Anharmonic zero-point energy of nitryl chloride

In dimensionless normal coordinates q ∈ ℝ⁶, without rotational and Coriolis terms, model nitryl chloride (SMILES O=[N+]([O-])Cl) by H = Σωᵢ(pᵢ² + qᵢ²)/2 + V₃ + V₄ + 0.2Σqᵢ⁶, with pᵢ = −i∂ᵢ. In cm⁻¹, ω₁ = 1764 (N–O stretch), ω₂ = 1347 (N–O stretch), ω₃ = 811 (bend), ω₄ = 677 (bend), ω₅ = 412 (bend) and ω₆ = 372 (N–Cl stretch), and

V₃ = −260q₁²q₂ − 61q₁q₃q₅ − 48q₂³ − 46q₂²q₃ + 16q₂q₃² + 27q₂q₃q₆ + 54q₂q₄² + 25q₂q₅² − 9.5q₃³ − 18q₃q₆² − 24q₅²q₆ − 17q₆³,
V₄ = 6.6q₁⁴ + 29q₁²q₂² − 12q₁²q₃² − 20q₁²q₄² − 7.2q₁²q₅² + 0.64q₁²q₆² + 31q₁q₂q₃q₅ + 1.5q₂⁴ − 5.7q₂²q₃² − 11q₂²q₄² − 5.1q₂²q₅² + 1.2q₂²q₆² + 0.42q₃⁴ + 0.37q₃²q₄² + 0.99q₃²q₅² + 1.6q₃²q₆² + q₄⁴ − 1.1q₄²q₆² + 0.39q₅⁴ + 0.74q₅²q₆² + 1.4q₆⁴.

These are the leading terms, rounded, of a fit to B3LYP/def2-TZVPP gradients, and the sextic wall is added by hand. Bound the lowest eigenvalue E. All claims are about this model, not about experiment.

Bounds, including any figure marked "at least", are rounded outwards (lower ones down, upper ones up), and the threshold for t is rounded up. Widths and percentages come from the printed numbers.

The wall is needed. Without it, the potential along q = t(0, 1, 1, 0, 0, 0) is 1079t² − 87.5t³ − 3.78t⁴, negative beyond t = 8.91, so a wave packet moved out there has arbitrarily low energy.

The harmonic ground state has energy 2691.5, plus ¾(6.6 + 1.5 + 0.42 + 1 + 0.39 + 1.4) + ¼(29 − 12 − 20 − 7.2 + 0.64 − 5.7 − 11 − 5.1 + 1.2 + 0.37 + 0.99 + 1.6 − 1.1 + 0.74) = 1.5925 from V₄ and 2.25 from the wall. So E ≤ 2695.3425. At second order, V₃'s mean slopes lower this by 154.5²/2694 + 46.25²/1622 + 37.5²/744 = 12.07, and its three-quantum states by 4.99 (3.47 from q₁²q₂). The result, 2678.28, is no bound.

For polynomials Wᵢ(q), ‖(∂ᵢ + Wᵢ)ψ‖² ≥ 0 says that pᵢ² ≥ ∂ᵢWᵢ − Wᵢ². So E ≥ L if the potential plus Σωᵢ(∂ᵢWᵢ − Wᵢ²)/2 − L is a sum of squares. A semidefinite program finds W and Gram matrices of sizes 36, 26, 14 and 8, which are then made exact and checked. The slack is the distance from L to the best upper bound, 2678.45, relative to the 16.9 by which the harmonic state lies above that.

terms in Wᵢ | coefficients | L | slack | time
linear | 17 | 1638.4 | 6150% | 600 ms
linear, and qᵢ², qᵢ³ | 26 | 2455.3 | 1320% | 700 ms
any quadratic (without qᵢ³) | 62 | 2222.4 | 2700% | 700 ms
cubic in qᵢ and one other mode | 102 | 2649.7 | 170% | 700 ms
any cubic | 174 | 2676.3 | 13% | 1.4 s

Ritz's method gives E ≤ 2683.36 with up to 2 quanta (28 states), 2678.48 with up to 4 quanta (210 states), 2678.46 with up to 6 quanta (924 states) and 2678.45 with up to 10 quanta (8008 states).

The last certificate's largest terms are

W₁ ≈ 0.997q₁ − 0.108q₁q₂ − 0.018q₃q₅ + 0.004q₂q₃q₅
W₂ ≈ 0.995q₂ − 0.088 − 0.05q₁² − 0.035q₂²
W₃ ≈ 0.997q₃ − 0.035 − 0.024q₁q₅ − 0.019q₂²
W₄ ≈ 0.998q₄ + 0.043q₂q₄ − 0.019q₁²q₄ − 0.008q₂²q₄
W₅ ≈ 0.995q₅ − 0.038q₅q₆ + 0.028q₂q₅ − 0.025q₁q₃
W₆ ≈ 1.001q₆ − 0.067 − 0.045q₆² − 0.023q₃q₆

To first order, −260q₁²q₂ calls for 2·(−260)/4875 = −0.11 as the coefficient of q₁q₂ in W₁; the optimum has −0.11. The dual program is a relaxation: it minimizes the energy over moments of q that obey just these inequalities. The next table gives the fall in L when one Wᵢ alone is kept linear, and uncertified moments for linear W / cubic W / the best Ritz state.

mode | loss | ⟨q⟩ | ⟨q²⟩ | ⟨q⁴⟩
1 (1764) | 110 | 0 | 0.915 / 0.510 / 0.509 | 34.54 / 0.70 / 0.78
2 (1347) | 61 | 0.075 / 0.116 / 0.115 | 0.874 / 0.523 / 0.521 | 27.58 / 0.78 / 0.82
3 (811) | 7.0 | 0.070 / 0.059 / 0.059 | 0.892 / 0.508 / 0.507 | 28.02 / 0.78 / 0.77
4 (677) | 0.62 | 0 | 0.820 / 0.506 / 0.505 | 23.71 / 0.77 / 0.76
5 (412) | 0.38 | 0 | 0.816 / 0.505 / 0.503 | 23.28 / 0.77 / 0.76
6 (372) | 13 | 0.019 / 0.099 / 0.097 | 0.542 / 0.511 / 0.509 | 4.96 / 0.78 / 0.78

Of the first row's slack, the second row (one-mode terms) removes 79%, and the fourth (those and pairs of modes) 97%. For this model of nitryl chloride, 2676.3 ≤ E ≤ 2678.45, a width of 0.080% of E. The harmonic value 2691.5 is too high by at least 13, and the second-order one is not excluded. With the wall raised from 0.2, the same methods give [2679.6, 2683.2] (width 3.6) at 0.6 and [2689.5, 2698.5] (width 9.0) at 2.

Gaps and ratios use the printed bounds unless stated. Intermediate decimals and uncertified values are each rounded from full precision. The final lower bound is the row 'any cubic', and needs its whole certificate, not just the terms printed.